38 + 3 unequal charges on the sphere S⁴ with the Gaussian core exp(−3r²)

41 classical particles lie on the unit sphere in ℝ⁵: 38 of kind A with charge q = 1 and 3 of kind B with charge q = 2. A pair at chord distance r has the energy qq′ times exp(−3r²). Enclose the lowest total energy E₀.

Bounds are rounded outwards (lower ones down, upper ones up). Unless stated otherwise, gaps come from the printed bounds.

With t = x·y = 1 − r²/2, two unit charges have f(t) = exp(6t − 6). The zonal polynomials of S⁴ are P₁ = t, P₂ = (5t² − 1)/4, P₃ = (7t³ − 3t)/4, P₄ = (21t⁴ − 14t² + 1)/8, … By the addition theorem, Σ_ij z_i z_j P_k(t_ij) ≥ 0 for any weights z.

First take z = q. Then any h = Σ c_k P_k ≤ f with c₁, c₂, … ≥ 0 gives E₀ ≥ [1936c₀ − 50h(1)]/2, as Σq = 44 and Σq² = 50. That is the Delsarte–Yudin problem for M = 968/25 ≈ 38.72 equal particles. If their low multipoles vanished, a particle's partners would have Σ t^j = M⟨t^j⟩ − 1, with the uniform average ⟨t^j⟩, that is −1, 6.744, −1, 2.3189, −1, 0.8438, … The best h of degree m touches f at the nodes t of their Gauss or Radau rule, with weights w, and proves 25 Σ w f. The table uses the unrounded t and w.
m | t (w) | f(t) | lower bound
1 | −0.027 (37.72) | 0.002114 | 1.9
2 | −1 (5.97), 0.156 (31.75) | 6.144×10⁻⁶, 0.006336 | 5.03
3 | −0.485 (17.32), 0.362 (20.4) | 0.0001354, 0.02179 | 11.17
4 | −1 (1.53), −0.337 (19.47), 0.424 (16.73) | 6.144×10⁻⁶, 0.0003280, 0.03152 | 13.34
5 | −0.765 (4.86), −0.221 (18.03), 0.451 (14.84) | 2.523×10⁻⁵, 0.0006579, 0.03721 | 14.101

A single h touches f at the same t for all pairs, whatever their charges. Instead give pairs of the kinds a and b their own h_ab = c_ab + Σ G_k[a, b] P_k ≤ f. If the matrices G_k are positive semidefinite, each multipole term T_k = ½ Σ_ij q_i q_j G_k[a_i, a_j] P_k(t_ij) is nonnegative, and E is a constant plus Σ_pairs qq′(f − h_ab) + Σ T_k. A certificate of degree 4, checked in interval arithmetic, is
h_AA = 0.023396 + 0.08275 P₁ + 0.1178 P₂ + 0.10421 P₃ + 0.04577 P₄
h_AB = 0.021215 + 0.07055 P₁ + 0.09747 P₂ + 0.07852 P₃ + 0.03039 P₄
h_BB = 0.018838 + 0.06015 P₁ + 0.08065 P₂ + 0.05952 P₃ + 0.02018 P₄
The G_k pass an exact positivity test, with determinants 1.1×10⁻⁷, 1.7×10⁻⁷, 3.7×10⁻⁵, 8.7×10⁻⁸. The constant is qq′c_ab for each pair, less ½q² Σ_k G_k[a, a] for each particle:
E₀ ≥ 703 × 0.023396 + 228 × 0.021215 + 12 × 0.018838 − 19 × 0.35053 − 6 × 0.2205 = 13.527394.

Semidefinite programs give the best certificates. The middle columns are the dual optimum's nearest shell with at least 0.05 partners, as t (partners), and are uncertified.
degree | A around A | A around B | B around B | lower bound | seconds
1 | −0.021 (37) | −0.041 (38) | −0.061 (2) | 1.9 | 0.07
2 | 0.165 (31.15) | 0.133 (31.68) | 0.102 (2) | 5.05 | 0.1
4 | 0.446 (15.87) | 0.362 (18.8) | 0.291 (0.94) | 13.53 | 0.2
5 | 0.483 (13.36) | 0.371 (18.88) | 0.293 (0.59) | 14.428 | 0.3
6 | 0.483 (13.36) | 0.371 (18.88) | 0.293 (0.59) | 14.428 | 0.3
10 | 0.488 (12.98) | 0.371 (18.92) | 0.296 (0.57) | 14.492 | 0.5
18 | 0.488 (12.98) | 0.371 (18.92) | 0.296 (0.57) | 14.492 | 0.9

The best of 800 numerical descents has its nearest pairs in these ranges (up to four in a row).
pairs | t (partners) | energy of all such pairs
A around A | 0.6 to 0.24 (13.26), 0.17 to −0.44 (18.21), −0.51 to −0.85 (5.53) | 11.9946
A around B | 0.46 to 0.24 (18), 0.13 to 0.1 (0.67), −0.18 to −0.19 (1), −0.27 to −0.51 (17.67) | 2.7383
B around B | 0.19 (0.67), −0.12 (0.67), −1 (0.67) | 0.0354
So 14.492 ≤ E₀ ≤ 14.769. Relative to the upper bound, the gap is 4.5% with a single h of degree 5, and with matrices 87% at degree 1, 66% at 2, 8.4% at 4, 2.3% at 5, 2.3% at 6, 1.9% at 10 and 1.9% at 18.

From unrounded values, the last gap comes from f − h on AA pairs (42%), T₅ (18%), T₄ (16%), T₉ (11%) and other terms, each no larger (13% in all). In the degree-18 certificate, the top eigenvectors of G₁, G₂, …, times the charges, weight a B 1.67, 1.6, 1.46, 1.26, 0.85 times as much as an A, against the charge ratio 2.